Quantum Max Cut on a graph with 10 vertices and 13 edges, with weights

On 10 qubits, hᵢⱼ = (1 − SWAPᵢⱼ)/2 projects on a singlet. Bound the top eigenvalue λ of Σ w hᵢⱼ over the 13 edges:
w = 3 on 6–10, 7–8, 9–10
w = 2 on 2–4, 3–4, 4–5, 6–7, 8–9
w = 1 on 1–2, 1–4, 2–3, 5–6, 8–10

Bounds are rounded outwards (lower ones down, upper ones up). Percentages come from the printed bounds, and the share of λ that the matching achieves is rounded down.

Any state's score bounds λ from below. A maximum cut, {1,2,3,5,7,10} | {4,6,8,9}, misses 1–2, 2–3, 8–9, and scores 20/2 as a product state. Singlets on the matching 1–2, 3–4, 5–6, 7–8, 9–10 leave 1/4 on the other edges, and score 10 + 14/4 = 13.5.

From above, a star of d edges has Σh ≤ (d+1)/2, so the positive parts of 2⟨h⟩ − 1 form a fractional matching. Its dual, yᵢ + yⱼ ≥ w with y = 3 on {10}, 2 on {4,8} and 1 on {2,6,7} (0 elsewhere), gives λ ≤ (24 + 10)/2 = 17.

Squares of Hermitian operators are nonnegative, and expand by h² = h and {hᵢⱼ, hᵢₖ} = (hᵢⱼ + hᵢₖ − hⱼₖ)/2.
  (6 − 4h₁,₂ − 3(h₂,₃ + h₂,₄))² = 36 − 20h₁,₂ − 16.5(h₂,₃ + h₂,₄) − 6(h₁,₃ + h₁,₄) − 4.5h₃,₄, weight 3
  (7 − h₁,₄ − 2h₂,₄ − 4(h₃,₄ + h₄,₅))² = 49 − 8(h₁,₄ + h₃,₅) − 15h₂,₄ − 26(h₃,₄ + h₄,₅) − h₁,₂ − 2(h₁,₃ + h₁,₅) − 4(h₂,₃ + h₂,₅), weight 6
  (4 − 3h₄,₅ − 2h₅,₆)² = 16 − 12h₄,₅ − 9h₅,₆ − 3h₄,₆, weight 3
  (5 − 2(h₅,₆ + h₆,₇) − 3h₆,₁₀)² = 25 − 11(h₅,₆ + h₆,₇) − 15h₆,₁₀ − 2h₅,₇ − 3(h₅,₁₀ + h₇,₁₀), weight 6
  (4 − 2h₆,₇ − 3h₇,₈)² = 16 − 9h₆,₇ − 12h₇,₈ − 3h₆,₈, weight 14
  (4 − 3h₇,₈ − 2h₈,₉)² = 16 − 12h₇,₈ − 9h₈,₉ − 3h₇,₉, weight 10
  (3 − 2(h₆,₁₀ + h₉,₁₀))² = 9 − 6(h₆,₁₀ + h₉,₁₀) − 2h₆,₉, weight 31
  (3 − 2(h₁,₂ + h₁,₄ + h₂,₄))² = 9 − 6(h₁,₂ + h₁,₄ + h₂,₄), weight 5
  (3 − 2(h₂,₃ + h₂,₄ + h₃,₄))² = 9 − 6(h₂,₃ + h₂,₄ + h₃,₄), weight 4
  (3 − 2(h₈,₉ + h₈,₁₀ + h₉,₁₀))² = 9 − 6(h₈,₉ + h₈,₁₀ + h₉,₁₀), weight 17
The weighted sum is ≥ 0, with constant 3×36 + 6×49 + 3×16 + 6×25 + 14×16 + 10×16 + 31×9 + 5×9 + 4×9 + 17×9 = 1497. Dropping non-edges, each coefficient of −h should reach 96w:
  1–2: 3×20 + 6×1 + 5×6 = 96
  1–4: 3×6 + 6×8 + 5×6 = 96
  2–3: 3×16.5 + 6×4 + 4×6 = 97.5
  2–4: 3×16.5 + 6×15 + 5×6 + 4×6 = 193.5
  3–4: 3×4.5 + 6×26 + 4×6 = 193.5
  4–5: 6×26 + 3×12 = 192
  5–6: 3×9 + 6×11 = 93, short by 3
  6–7: 6×11 + 14×9 = 192
  6–10: 6×15 + 31×6 = 276, short by 12
  7–8: 14×12 + 10×12 = 288
  8–9: 10×9 + 17×6 = 192
  8–10: 17×6 = 102
  9–10: 31×6 + 17×6 = 288
Since h ≤ 1, λ ≤ (1497 + 15)/96 = 15.75.

Diagonalization certifies 14.62730 ≤ λ ≤ 14.62731. Measured from the lower end, the stars are 16% off and these squares 7.7%. At level k of a hierarchy, a semidefinite program finds the best sum of squares of degree-k polynomials in Paulis or swaps:
  Pauli level 1 (45 moments): λ ≤ 19.0767, 30% off
  swap level 1 (675 moments, 0.2 s): λ ≤ 14.7156, 0.60% off
  Pauli level 2 (675 moments, 0.5 s): λ ≤ 14.6331, 0.040% off
  swap level 1 plus products of two edges (1800 moments, 3 s): λ ≤ 14.62731, <0.001% off

Uncertified ⟨h⟩ at swap level 1 (in brackets, the top eigenstate): 0.93 (0.97) on 1–2, 0.26 (0.28) on 1–4, 0.40 (0.36) on 2–3, 0.30 (0.24) on 2–4, 0.73 (0.80) on 3–4, 0.71 (0.68) on 4–5, 0.69 (0.67) on 5–6, 0.41 (0.40) on 6–7, 0.69 (0.67) on 6–10, 0.95 (0.97) on 7–8, 0.30 (0.26) on 8–9, 0.31 (0.31) on 8–10, 0.76 (0.80) on 9–10. The relaxation puts 4.018 on the 10 pairs within {6…10}, where a total spin ≥ 1/2 allows (5 − 1)(5 + 3)/8 = 4. That constraint alone gives 14.7045, closing 13% of the gap.

Total spin 5 scores 0. For each lower total spin S, the top eigenvalue, and its bound from swap level 1 with ⟨hS²⟩ = S(S+1)⟨h⟩ imposed:
  S = 4, irrep [9,1], dimension 10 − 1 = 9: 5.464; bound 5.471
  S = 3, irrep [8,2], dimension 45 − 10 = 35: 9.924; bound 10.102
  S = 2, irrep [7,3], dimension 120 − 45 = 75: 13.576; bound 13.649
  S = 1, irrep [6,4], dimension 210 − 120 = 90: 14.272; bound 14.511
  S = 0, irrep [5,5], dimension 252 − 210 = 42: 14.627; bound 14.684
Only S = 0 has a bound reaching λ.

By the printed squares alone, the matching achieves 13.5/15.75 ≥ 85.7% of λ.